9 repelling beads joined by 12 springs

Classical beads a to i move in three dimensions. Each of the springs ab, ad, bc, bd, cd, ce, ef, fg, fi, gh, gi, hi has the energy r²/2, and each of the 36 pairs of beads adds −ln r, r being their distance. Springs can cross. Enclose the lowest energy E₀.

Bounds are rounded outwards (lower ones down, upper ones up), the best c down, and energies in other dimensions up. Gaps come from the printed bounds.

For any w > 0, −ln r ≥ m(w) − wr²/2 with m = (1 + ln w)/2, and equality at w = 1/r². Giving each pair a weight w leaves Σ m(w) plus a quadratic form in the positions, with the matrix Ω = L − L(w), where L is the springs' graph Laplacian and L(w) that of the weights. So Ω ⪰ 0 proves E₀ ≥ Σ m(w).

Equal weights. The degrees are 2, 3, 3, 3, 2, 3, 3, 2, 3, and det(λ − L) = λ(λ − 3)(λ − 4)²(λ² − 6λ + 6)(λ³ − 7λ² + 12λ − 2). Its lowest nonzero root, 0.1864, must cover the eigenvalue 9w of L(w), so w = 0.02071 (rounded down) and E₀ ≥ −51.79.

Paths. There are 12, 7, 6, 6, 4, 1 pairs at graph distances D = 1, 2, 3, 4, 5, 6. Try w = c/D². By Cauchy–Schwarz a pair's r² is at most D times the sum of r² along a shortest path, so it loads each spring there by c/D, shared equally among such paths. The loads, divided by c, are
ce ef: 1 + 3/2 + 5/3 + 6/4 + 4/5 + 1/6 = 6.6333
bc cd fg fi: 1 + (3/2)/2 + (3/2)/3 + (5/2)/4 + 2/5 + (1/2)/6 = 3.3583
ab ad gh hi: 1 + (1/2)/2 + (1/2)/3 + (1/2)/4 + 1/5 + (1/2)/6 = 1.825
bd gi: 1
Loads up to 1 keep Ω ⪰ 0, so c ≈ 0.1508. The unrounded c gives m ≈ −0.4461, −1.1392, −1.5447, −1.8323, −2.0555, −2.2378 and E₀ ≥ −44.05. Testing Ω directly allows c = 0.2033, for −38.67.

Free weights. E is convex in the Gram matrix of the beads, so its minimum in 8 dimensions is easy to find, and its unrounded distances give the best w, here rounded down.
pairs | D | r | w | m
ab ad gh hi | 1 | 1.272 | 0.618 | 0.2594
bc cd fg fi | 1 | 1.740 | 0.33 | −0.0543
bd gi | 1 | 0.823 | 1.47 | 0.6926
ce ef | 1 | 2.835 | 0.124 | −0.5437
ac fh | 2 | 2.894 | 0.119 | −0.5643
be de eg ei | 2 | 4.543 | 0.0484 | −1.0141
cf | 2 | 5.669 | 0.0311 | −1.2353
ae eh | 3 | 5.728 | 0.0304 | −1.2467
bf cg ci df | 3 | 7.371 | 0.0184 | −1.4977
af ch | 4 | 8.563 | 0.0136 | −1.6488
bg bi dg di | 4 | 9.068 | 0.0121 | −1.7073
ag ai bh dh | 5 | 10.261 | 0.00949 | −1.8288
ah | 6 | 11.456 | 0.00761 | −1.9391
Ω has the diagonal 0.574, 0.482, 2.016, 0.482, 1.498, 2.016, 0.482, 0.574, 0.482, and exact elimination finds only the positive pivots 0.574, 0.227, 0.456, 0.02, 0.299, 0.280, 0.02, 0.01. So E₀ ≥ −33.168. Weights of 14 digits (<0.01 s) give −33.132833, and with the best of 150 descents in 3D,
−33.132833 ≤ E₀ ≤ −33.132832.

Relative to the spring energy, which the virial theorem fixes at 18, the gap is 104% with equal weights, 61% with paths, 31% with the best c and under 0.0001% with free weights. The relaxed optimum spans 3 dimensions (numerically), with Σx² = 164, 0.339, 0.339 along its principal axes. The best energies found in 1D (−32.5824) and in 2D (−33.1328) obey the same bound.